Sturm sequences for a biaxial spin 5 in a field

A spin 5 has H = D(Sᶻ)² + bSᶻ + g[(S⁺)² + (S⁻)²]/2, in the sector of odd Sᶻ. Enclose the two lowest levels E₀ and E₁ for
  (a) D = 1, b = −1, g = 1
  (b) D = −2, b = 4, g = 1
  (c) D = 3, b = 4, g = 2
  (d) D = −2, b = −6, g = 1

Bounds are rounded outwards (lower ones down, upper ones up), and square roots are rounded up. Percentages come from the rounded numbers as printed, and are rounded up.

(a) In the states with Sᶻ = 2k − 5, for k = 0 to 5, H is tridiagonal, and the squared element from k to k + 1 is cₖ = g²(k + 1)(2k + 1)(5 − k)(9 − 2k). The diagonal is d = (30, 12, 2, 0, 6, 20), and c = (45, 168, 225, 168, 45). With √c ≤ (6.8, 13, 15, 13, 6.8), Gershgorin gives E₀ ≥ −28. Gaussian elimination writes H − E as a sum of squares, weighted by the pivots q₀ = d₀ − E and qₖ₊₁ = dₖ₊₁ − E − cₖ/qₖ. By Sylvester's law of inertia, as many are negative as there are levels below E. They are exact fractions, shown rounded:
E | pivots (rounded) | levels below E
−20.2 | 50.20, 31.30, 16.83, 6.83, 1.62, 12.34 | 0
−20.1 | 50.10, 31.20, 16.72, 6.64, 0.80, −16.34 | 1
−2.2 | 32.20, 12.80, −8.92, 27.42, 2.07, 0.49 | 1
−2.1 | 32.10, 12.70, −9.13, 26.74, 1.82, −2.65 | 2
So −20.2 < E₀ < −20.1 and −2.2 < E₁ < −2.1. E₁ − E₀ is 18 to within 0.6%.

(b) The diagonal is d = (−70, −30, −6, 2, −6, −30), and c = (45, 168, 225, 168, 45). With √c ≤ (6.8, 13, 15, 13, 6.8), Gershgorin gives E₀ ≥ −76.8.
E | pivots (rounded) | levels below E
−72 | 2.00, 19.50, 57.38, 70.08, 63.60, 41.29 | 0
−71 | 1.00, −4.00, 107.00, 70.90, 62.63, 40.28 | 1
−37 | −33.00, 8.36, 10.91, 18.38, 21.86, 4.94 | 1
−36 | −34.00, 7.32, 7.06, 6.13, 2.60, −11.31 | 2
So −72 < E₀ < −71 and −37 < E₁ < −36. E₁ − E₀ is 35 to within 2.9%.

(c) The diagonal is d = (55, 15, −1, 7, 39, 95), and c = (180, 672, 900, 672, 180). With √c ≤ (13.5, 26, 30, 26, 13.5), Gershgorin gives E₀ ≥ −57.
E | pivots (rounded) | levels below E
−39 | 94.00, 52.09, 25.10, 10.14, 11.73, 118.66 | 0
−38 | 93.00, 51.06, 23.84, 7.25, −15.71, 144.46 | 1
1 | 54.00, 10.67, −65.00, 19.85, 4.14, 50.52 | 1
2 | 53.00, 9.60, −72.97, 17.33, −1.77, 194.75 | 2
So −39 < E₀ < −38 and 1 < E₁ < 2. E₁ − E₀ is 40 to within 2.5%.

(d) The diagonal is d = (−20, 0, 4, −8, −36, −80), and c = (45, 168, 225, 168, 45). With √c ≤ (6.8, 13, 15, 13, 6.8), Gershgorin gives E₀ ≥ −86.8.
E | pivots (rounded) | levels below E
−82 | 62.00, 81.27, 83.93, 71.32, 43.64, 0.97 | 0
−81 | 61.00, 80.26, 82.91, 70.29, 42.61, −0.06 | 1
−41 | 21.00, 38.86, 40.68, 27.47, −1.12, 1.32 | 1
−40 | 20.00, 37.75, 39.55, 26.31, −2.39, −21.13 | 2
So −82 < E₀ < −81 and −41 < E₁ < −40. E₁ − E₀ is 41 to within 2.5%.